Closed-form bounds for a 16-site piece of the square lattice in the Hubbard model

The sites, with one orbital each, lie on a square grid:

 1   2   3   4
 5       6   7   8   9
10  11  12      13  14
    15  16

The 19 nearest-neighbour bonds are 1–2–3–4, 6–7–8–9, 10–11–12, 13–14, 15–16, 1–5, 3–6, 4–7, 5–10, 6–12, 8–13, 9–14, 11–15 and 12–16. The Hamiltonian is H = −t Σ hᵢⱼ + U Σ nᵢ↑nᵢ↓, where hᵢⱼ = Σσ (c†ᵢσ cⱼσ + h.c.) hops along a bond. Here t = 1 and U = 1, so energies are in units of t.

We bracket E₀, the lowest energy of this finite lattice model with 16 electrons, from the bond graph and its spectrum. Working figures are rounded, while bounds come from interval arithmetic.

Bounds are rounded outwards (lower ones down, upper ones up), and working figures to the nearest. Gaps and percentages come from the printed bounds.

The graph is bipartite, with the eight sites 1, 3, 7, 9, 10, 12, 13 and 15 on one sublattice and eight on the other, so by Lieb's theorem the ground state has spin 0. Its adjacency matrix A has two zero eigenvalues, and the others are ±x, where y = x² solves y⁷ − 19y⁶ + 137y⁵ − 469y⁴ + 775y³ − 559y² + 154y − 14 = 0. So x = 2.5556, 2.1889, 1.9071, 1.6413, 0.9449, 0.4950 and 0.4569. Dropping the repulsion gives E₀ ≥ −2Σx ≥ −20.380.

Langer and Mattis's bound splits H − 4 by spin, into two copies of Tσ + 0.25Σsᵢ(nᵢσ − ½), where Tσ is one spin's hopping and sᵢ = 2nᵢ,−σ − 1 = ±1 is conserved. With s the diagonal matrix of those signs, each is at least −½tr√(A² + 0.0625 − 0.25(As + sA)). Changing sign on one sublattice reverses only the last term, so by concavity it can be dropped:
E₀ ≥ 4 − tr√(A² + 0.0625) ≈ 4 − 2(2.5678 + 2.2031 + 1.9234 + 1.6602 + 0.9774 + 0.5545 + 0.5208) − 2×0.25 = −17.3144, and the certified bound is E₀ ≥ −17.315.

Counting closed walks avoids the eigenvalues. From tr A² = 38, Jensen's inequality gives E₀ ≥ 4 − 16√(19/8 + 0.0625) ≥ −20.980. The graph has 19 bonds, 28 two-bond paths, 42 three-bond paths, six three-armed stars, three 4-cycles and six tailed 4-cycles, so tr A⁴ = 2×19 + 4×28 + 8×3 = 174 and tr A⁶ = 2×19 + 12×28 + 6×42 + 12×6 + 48×3 + 12×6 = 914. The Gauss rule with these moments of y = x² has nodes at the roots of 335y² − 2003y + 1114, 0.6206 and 5.3585, with weights 10.0753 and 5.9247. It can only overestimate √(y + 0.0625), whose fourth derivative is negative, so E₀ ≥ −18.122, which recovers 78% of the 3.665 that Jensen lost.

For upper bounds, let the two spins fill the negative levels of −A with opposite staggered potentials ±Δ. At Δ = 0.1, with ω = √(x² + Δ²), each eigenvalue ±x contributes −x²/ω to the hopping energy and Δ/ω to the total staggered moment.

x | eigenvalues | ω | x²/ω | Δ/ω
2.5556 | 2 | 2.558 | 2.553 | 0.039
2.1889 | 2 | 2.191 | 2.187 | 0.046
1.9071 | 2 | 1.910 | 1.904 | 0.052
1.6413 | 2 | 1.644 | 1.639 | 0.061
0.9449 | 2 | 0.950 | 0.940 | 0.105
0.4950 | 2 | 0.505 | 0.485 | 0.198
0.4569 | 2 | 0.468 | 0.446 | 0.214
0.0000 | 2 | 0.100 | 0.000 | 1.000

The hopping energy is −20.308, and the moment per site is m = 0.2144. Each site's double occupancy is (1 − mᵢ²)/4, and uneven moments only lower the total, so this spin-density wave's repulsion is at most 4(1 − m²) ≈ 3.816, and E₀ ≤ −16.492. A self-consistent unrestricted determinant reaches −16.571, with |n↑ − n↓| = 0.56 (9, 13), 0.28 (14), 0.22 (4, 8), 0.21 (16), 0.19 (2, 5, 11), 0.08 (7, 15), 0.07 (1, 3, 10), 0.05 (12) and 0.04 (6) on the sites in brackets.

A product of singlets puts the two-electron ground state on 1–2, 3–6, 4–7, 5–10, 8–13, 9–14, 11–15 and 12–16 (0.5 − √4.25 = −1.5616 each). The other 11 bonds average to zero, so E₀ ≤ −12.492.

With the unrestricted determinant, −17.315 ≤ E₀ ≤ −16.571, a gap of 4.5% of that state's binding energy from separate sites. Redoing the closed-form constructions at other U gives:

U | E₀ ≥ | ≤ spin-density wave | ≤ product of singlets | gap to the best of these
0.5 | −18.742 | −18.419 | −14.124 | 1.8%
2 | −14.974 | −12.975 | −9.888 | 15%
4 | −11.635 | −8.377 | −6.627 | 39%
8 | −7.770 | −4.592 | −3.777 | 69%
16 | −4.457 | −2.354 | −1.969 | 89%